Random isotopes in a harmonic ABAB chain: the zero-point energy

Atoms of mass 1 on the infinite ABAB chain (sites of two types alternate) have one displacement x each. An A site (1/2 of all) has 2 neighbours, and a B site has 2 neighbours. A bond costs ½K(x_i − x_j)², with K = 1. Independently, with probability 2/3, each A atom has its mass multiplied by 1/4.
Bound the quantum ground-state energy per atom, e, with ħ = 1.

Bounds and ranges, including those in percent, are rounded outwards (lower ends down, upper ends up). Gaps and other percentages come from the printed bounds.

Let ξ = 1 or 4 be the factor on an A atom's inverse mass, so that ξ_k = ⟨ξᵏ⟩ = 3, 11, 43, 171. With D the force-constant matrix in mass-weighted coordinates, e = ½ tr √D per atom. This is 0.636588 to 0.636636 if every ξ = 1, and 0.967778 to 0.967840 if every ξ = 4. It is jointly concave in the ξ's and, as a trace norm, jointly convex in their square roots. By Jensen's inequality, the uniform crystal with ξ = 3 gives e ≤ 0.87729, and that with ξ = 25/9 = ⟨√ξ⟩² gives e ≥ 0.85527. With Φ the force constants, D has the spectrum of D′ = √Φ M⁻¹ √Φ, which is linear in the ξ's. Raising one ξ lowers D′^(−1/2), and with it the slope of e in any other, so e is also concave in the probability. Two pure domains thus give e ≥ 1/3 × 0.636588 + 2/3 × 0.967778 ≥ 0.85738.

At most μ₀ = 1 mode per atom can have ω > 0. The moments μ_k = tr Dᵏ per atom are sums over closed walks on the atoms. Staying has the weight 2/m on A and 2/m on B, and stepping along a bond −K/m. Using one A atom j times brings a factor ξ_j:
μ₁ = 1 + ξ₁ = 4
μ₂ = 2 + 2ξ₁ + 2ξ₂ = 30
μ₃ = 4 + 6ξ₁ + 6ξ₂ + 4ξ₃ = 260
μ₄ = 8 + 16ξ₁ + 20ξ₂ + 2ξ₁² + 16ξ₃ + 8ξ₄ = 2350

Now 2e sums ω over the modes, and μ_k sums ω²ᵏ. By Hölder's inequality, e ≤ ½√(μ₀μ₁) ≤ 1.0000 and e ≥ ½√(μ₁³/μ₂) ≥ 0.7302. Polynomials that are nonnegative for ω ≥ 0 and have no odd power beyond ω, summed over the modes, do better:
(ω − 1)²(ω − 3)²(ω² + 8ω + 19) = ω⁶ − 23ω⁴ + 235ω² − 384ω + 171 ≥ 0, so 768e ≤ 171μ₀ + 235μ₁ − 23μ₂ + μ₃, or e ≤ 0.8868.
ω(ω − 1.5)²(ω − 3)²(44ω³ + 396ω² + 1251ω + 1458) = 44ω⁸ − 1026ω⁶ + 8322.75ω⁴ − 33716.25ω² + 29524.5ω ≥ 0, so 59049e ≥ 33716.25μ₁ − 8322.75μ₂ + 1026μ₃ − 44μ₄, or e ≥ 0.8220.

Such polynomials with n double roots need the moments up to μ_2n, and the best roots are Gauss nodes. The moments are exact, from an expansion in the fluctuations of ξ with the listed number of terms.
n | μ_2n/μ_(2n−1) | terms | e ≥ | e ≤ | gap/upper bound | seconds from n − 1 to n
2 | 9.04 | 11 | 0.8223 | 0.8864 | 7.2% | 0.002
3 | 9.24 | 23 | 0.8357 | 0.8713 | 4.1% | 0.002
4 | 9.32 | 40 | 0.8460 | 0.8657 | 2.3% | 0.002
5 | 9.38 | 68 | 0.8491 | 0.8622 | 1.5% | 0.003
6 | 9.43 | 108 | 0.8519 | 0.8612 | 1.1% | 0.003
8 | 9.51 | 268 | 0.8541 | 0.8596 | 0.64% | 0.004
10 | 9.58 | 612 | 0.8553 | 0.8589 | 0.42% | 0.005
12 | 9.64 | 1360 | 0.85606 | 0.85843 | 0.28% | 0.008
14 | 9.68 | 2912 | 0.85647 | 0.85822 | 0.20% | 0.02
16 | 9.71 | 6160 | 0.85673 | 0.85808 | 0.16% | 0.03
The moments haven't caught up with the lower bound from uniform crystals, and 0.85738 ≤ e ≤ 0.85808.

The random mixture lies at most 0.082% above two pure domains. At other probabilities, with n = 15 or the domains for the lower bound:
probability | μ₁ | μ₂ | e ≥ | e ≤ | excess over domains
0.1 | 2.3 | 9.6 | 0.66970 (domains) | 0.67039 | at most 0.11%
0.25 | 2.75 | 15 | 0.71938 (domains) | 0.72015 | at most 0.11%
0.5 | 3.5 | 24 | 0.80218 (domains) | 0.80299 | at most 0.11%
0.75 | 4.25 | 33 | 0.88498 (domains) | 0.88573 | at most 0.085%
0.9 | 4.7 | 38.4 | 0.93465 (domains) | 0.93528 | at most 0.067%